Casimir bounds for Mn₁₂Ni₄ as a triangulated polyhedron with 16 vertices

Sites 1, 6, 10, 16 are Ni²⁺ (s = 1); sites 2, 3, 4, 5, 7, 8, 9, 11…15 are Mn²⁺ (s = 5/2). H = Σ J Sᵢ·Sⱼ over 42 bonds (model values, cm⁻¹):
J = 12 on 1–2, 1–3, 1–4, 5–6, 6–7, 6–8, 9–10, 10–11, 10–12, 13–16, 14–16, 15–16
J = 1 on the path 11–12–…–15, 2–3, 2–4, 2–11, 2–14, 2–15, 3–4, 3–5, 3–9, 3–11, 4–5, 4–7, 4–14, 5–7, 5–8, 5–9, 7–8, 7–13, 7–14, 8–9, 8–12, 8–13, 9–11, 9–12, 11–15, 12–15, 13–15
Bound E₀, the lowest of its 1.8×10¹¹ energies, by splitting H into solvable pieces.

Bounds, including those in the coupled state's steps, are rounded outwards (lower ones down, upper ones up). Gaps, the slack and its shares come from the printed numbers.

If H is a sum of pieces, E₀ is at least the sum of their lowest eigenvalues. S(A) sums the spins on the sites A, so S(A)² = Σ s(s+1) + 2Σ Sᵢ·Sⱼ. Two such spins of sizes a and b, coupled to c (written a ⊗ b → c), have S(A)·S(B) = [c(c+1) − a(a+1) − b(b+1)]/2. Images are under the 12 symmetries generated by (2 4 3)(5 11 14)(6 10 16)(7 9 15)(8 12 13) and (1 6 10)(2 7 12)(3 5 9)(4 8 11)(13 15 14).

Minimizing each bond, E₀ ≥ −12×12×1×(5/2 + 1) − 30×(5/2)×(5/2 + 1) = −766.5. That would need S₂·S(1,3,4,11,14,15) = −3.5 − 5×8.75 = −47.25, below its minimum −36.25.

A star is a site with some of its neighbours. A linear program shares the couplings among stars:
  0.5 S₂·S(1,3,4,11,14,15) ≥ −0.5×(5/2)×(27/2 + 1) = −18.125 [12 images]
  11.5 S₁·S(2,3,4) ≥ −11.5×1×(15/2 + 1) = −97.75; likewise S₆·S(5,7,8), S₁₀·S(9,11,12) and S₁₆·S(13,14,15)
Pairs in several pieces get their full J: 11.5 + 0.5 = 12 on 1–2; 2×0.5 = 1 on 2–3, 2–11, 2–14 (and pairs equivalent by symmetry). So E₀ ≥ −12×18.125 − 4×97.75 = −608.5. No weights do better: ⟨Sᵢ·Sⱼ⟩ = −17/6 on 1–2; −6.25 on 2–3, 2–14; −22/3 on 2–11 (and images) obeys all such inequalities at this energy. But it makes S(1,2,3,4)² = 28.25 + 2×(−3×17/6 − 3×6.25) = −26.25, below its minimum 0.75.

Adding triangles and tetrahedra:
  11.5 S₁·S(2,3,4) ≥ −11.5×1×(15/2 + 1) = −97.75; likewise S₆·S(5,7,8), S₁₀·S(9,11,12) and S₁₆·S(13,14,15)
  0.25 S(1,2,3,4)² ≥ 0.25×(1/2)×(3/2) = 0.1875; likewise S(5,6,7,8)², S(9,10,11,12)² and S(13,14,15,16)²
  0.25 S(2,3,11)² ≥ 0.25×(1/2)×(3/2) = 0.1875 [12 images]
  0.25 S(2,11,15)² ≥ 0.25×(1/2)×(3/2) = 0.1875; likewise S(3,5,9)², S(4,7,14)² and S(8,12,13)²
Pairs in several pieces get their full J: 11.5 + 0.5 = 12 on 1–2; 2×0.5 = 1 on 2–3, 2–11, 2–14 (and pairs equivalent by symmetry). Subtract the squares' s(s+1) terms, 1×2 + 15×8.75 = 133.25. So E₀ ≥ −4×97.75 + 4×0.1875 + 12×0.1875 + 4×0.1875 − 133.25 = −520.5. Bicliques such as S(2,3)·S(1,4,11) gain nothing.

S(A)², S(B)² and S(A)·S(B) commute, so mixed pieces are solvable too, bonded or not:
  −(1/20) S(1,8)·S(4,5,7,14) + (3/40) S(4,5,7,14)² is least at 7/2 ⊗ 1 → 9/2: −(1/20)×(7/2) + (3/40)×2 = −1/40 [12 images]
  (3/20) S₂·S(1,11,14,15) + (1/40) S(1,11,14,15)² is least at 5/2 ⊗ 15/2 → 5: (3/20)×(−85/4) + (1/40)×(255/4) = −51/32 [12 images]
  −(1/10) S₂·S(3,4,5,11) + (1/20) S(3,4,5,11)² is least at 5/2 ⊗ 2 → 9/2: −(1/10)×5 + (1/20)×6 = −1/5 [12 images]
  −(1/10) S₂·S(3,4,7,9) + (1/40) S(3,4,7,9)² is least at 5/2 ⊗ 5 → 15/2: −(1/10)×(25/2) + (1/40)×30 = −1/2 [12 images]
  (119/10) S₁·S(2,3,4) + (31/40) S(2,3,4)² is least at 1 ⊗ 15/2 → 13/2: (119/10)×(−17/2) + (31/40)×(255/4) = −8279/160 [4 images]
  −(1/4) S₂·S(3,4,7) + (1/20) S(3,4,7)² is least at 5/2 ⊗ 11/2 → 8: −(1/4)×(55/4) + (1/20)×(143/4) = −33/20 [12 images]
Pairs in several pieces get their full J: 119/10 + 3/20 − 1/20 = 12 on 1–2; 2×1/20 − 2×1/20 = 0 on 1–5; 1/20 − 1/20 = 0 on 1–7; 31/20 + 3/20 + 2×1/10 + 2×1/20 − 2×1/20 − 4×1/10 − 2×1/4 = 1 on 2–3; 1/10 + 1/20 − 1/20 − 1/10 = 0 on 2–5; 3/20 + 1/10 + 2×1/20 − 1/10 − 1/4 = 0 on 2–7; 2×1/10 + 2×1/20 − 2×1/20 − 2×1/10 = 0 on 2–9; 5×3/20 + 2×1/10 + 3×1/20 − 1/10 = 1 on 2–11; 4×3/20 + 4×1/10 = 1 on 2–14 (and pairs equivalent by symmetry). Subtract the squares' s(s+1) terms, (3/10)×2 + (96/5)×(35/4) = 843/5. So E₀ ≥ −12×1/40 − 12×51/32 − 12×1/5 − 12×1/2 − 4×8279/160 − 12×33/20 − 843/5 = −2116/5.

Any state's mean energy bounds E₀ from above. A collinear state with 2, 3, 4, 6, 10, 13, 14, 15 down frustrates 18 bonds and gives −12×30 − 12×6.25 + 18×6.25 = −322.5. In a coupled state Sᵢ acts as gᵢS(A) (projection theorem), with g = 1 at first. Joining A to B adds the energy K times the product S(A)·S(B), where K = Σ J gᵢgⱼ over the bonds between them:
  Align S(2,3,4) to 15/2: g = 1/3, inner bonds 3×1×6.25 = 18.75.
  Align S(5,8) to 5: g = 1/2, inner bonds 1×6.25 = 6.25.
  Align S(7,11) to 5: g = 1/2.
  Align S(9,12) to 5: g = 1/2, inner bonds 1×6.25 = 6.25.
  Align S(13,14,15) to 15/2: g = 1/3, inner bonds 3×1×6.25 = 18.75.
  S(13,14,15) with S₁₆, 15/2 ⊗ 1 → 13/2: product (48.75 − 63.75 − 2)/2 = −8.5, K = 3×12×(1/3) = 12, energy −102; g scales by (63.75 − 8.5)/48.75 = 17/15 and −2/15.
  S₁₀ with S(13,14,15,16), 1 ⊗ 13/2 → 15/2: product (63.75 − 2 − 48.75)/2 = 6.5, K = 0, energy 0; g scales by (2 + 6.5)/63.75 = 2/15 and 13/15.
  S(9,12) with S(10,13,14,15,16), 5 ⊗ 15/2 → 5/2: product (8.75 − 30 − 63.75)/2 = −42.5, K = 2×12×(2/15)×(1/2) + 2×1×(221/675)×(1/2) = 1301/675, energy < −81.914; g scales by (30 − 42.5)/8.75 = −10/7 and 17/7.
  S(7,11) with S(9,10,12…16), 5 ⊗ 5/2 → 5/2: product (8.75 − 30 − 8.75)/2 = −15, K = 3×1×(1/2)×(3757/4725) + 2×1×(−5/7)×(1/2) + 12×(34/105)×(1/2) = 7627/3150, energy −7627/210; g scales by (30 − 15)/8.75 = 12/7 and −5/7.
  S₁ with S(2,3,4), 1 ⊗ 15/2 → 13/2: product (48.75 − 2 − 63.75)/2 = −8.5, K = 3×12×(1/3) = 12, energy −102; g scales by (2 − 8.5)/48.75 = −2/15 and 17/15.
  S(5,8) with S(7,9…16), 5 ⊗ 5/2 → 15/2: product (63.75 − 30 − 8.75)/2 = 12.5, K = 2×1×(1/2)×(6/7) + 3×1×(1/2)×(25/49) + 1×(−3757/6615)×(1/2) = 8854/6615, energy < 16.731; g scales by (30 + 12.5)/63.75 = 2/3 and 1/3.
  S(1,2,3,4) with S(5,7…16), 13/2 ⊗ 15/2 → 1: product (2 − 48.75 − 63.75)/2 = −55.25, K = 3×1×(2/7)×(17/45) + 3×1×(−3757/19845)×(17/45) + 2×1×(1/3)×(17/45) + 1×(25/147)×(17/45) = 2584/6075, energy < −23.500; g scales by (48.75 − 55.25)/2 = −13/4 and 17/4.
  S(1…5,7…16) with S₆, 1 ⊗ 1 → 0: product (0 − 2 − 2)/2 = −2, K = 2×12×(17/12) + 12×(17/14) = 340/7, energy −680/7.
So E₀ ≤ 2×18.75 + 2×6.25 − 2×102 − 81.914 − 7627/210 + 16.731 − 23.500 − 680/7 < −376.14, with S = 0.

method | certified E₀ | relative gap to −401.27
42 bonds | ≥ −766.50 | 91%
+ 700 stars | ≥ −608.50 | 52%
+ 36 triangles and tetrahedra | ≥ −520.50 | 30%
+ 66 bicliques | ≥ −520.50 | 30%
64 pieces as above | ≥ −423.20 | 5.5%
best mixed pieces found on pairs, ≤ 6 connected sites, stars or bicliques (0.3 s) | ≥ −416.38 | 3.8%
SDP, ⟨O†O⟩ ≥ 0 for O linear in the spins (12 moments, <0.1 s) | ≥ −576.44 | 44%
SDP, O quadratic (640 moments, 2 s) | ≥ −406.16 | 1.2%
collinear | ≤ −322.50 | 20%
coupled | ≤ −376.14 | 6.3%
matrix-product state (80 multiplets kept, S = 0, 6 s) | ≤ −401.27 | 0

Uncertified ⟨Sᵢ·Sⱼ⟩, averaged over images, in the matrix-product state (coupled state in brackets): −2.66 (−2.77) on 1–2, 4.98 (5.95) on 2–3, −3.47 (−2.55) on 2–11, −6.10 (−3.12) on 2–14. The last split's slack, −401.27 + 423.2 = 21.93, divides among its pieces by how far their means in that state (from unrounded correlations) exceed their minima:
piece | mean | minimum | share with images
−0.05 S(1,8)·S(4,5,7,14) + 0.075 S(4,5,7,14)² | 0.64 | −0.025 | 36%
−0.25 S₂·S(3,4,7) + 0.05 S(3,4,7)² | −1.32 | −1.65 | 18%
−0.1 S₂·S(3,4,5,11) + 0.05 S(3,4,5,11)² | 0.08 | −0.2 | 15%
0.15 S₂·S(1,11,14,15) + 0.025 S(1,11,14,15)² | −1.37 | −51/32 | 12%
−0.1 S₂·S(3,4,7,9) + 0.025 S(3,4,7,9)² | −0.294 | −0.5 | 11%
11.9 S₁·S(2,3,4) + 0.775 S(2,3,4)² | −51.39 | −8279/160 | 6%
Rounding makes the shares total 98%.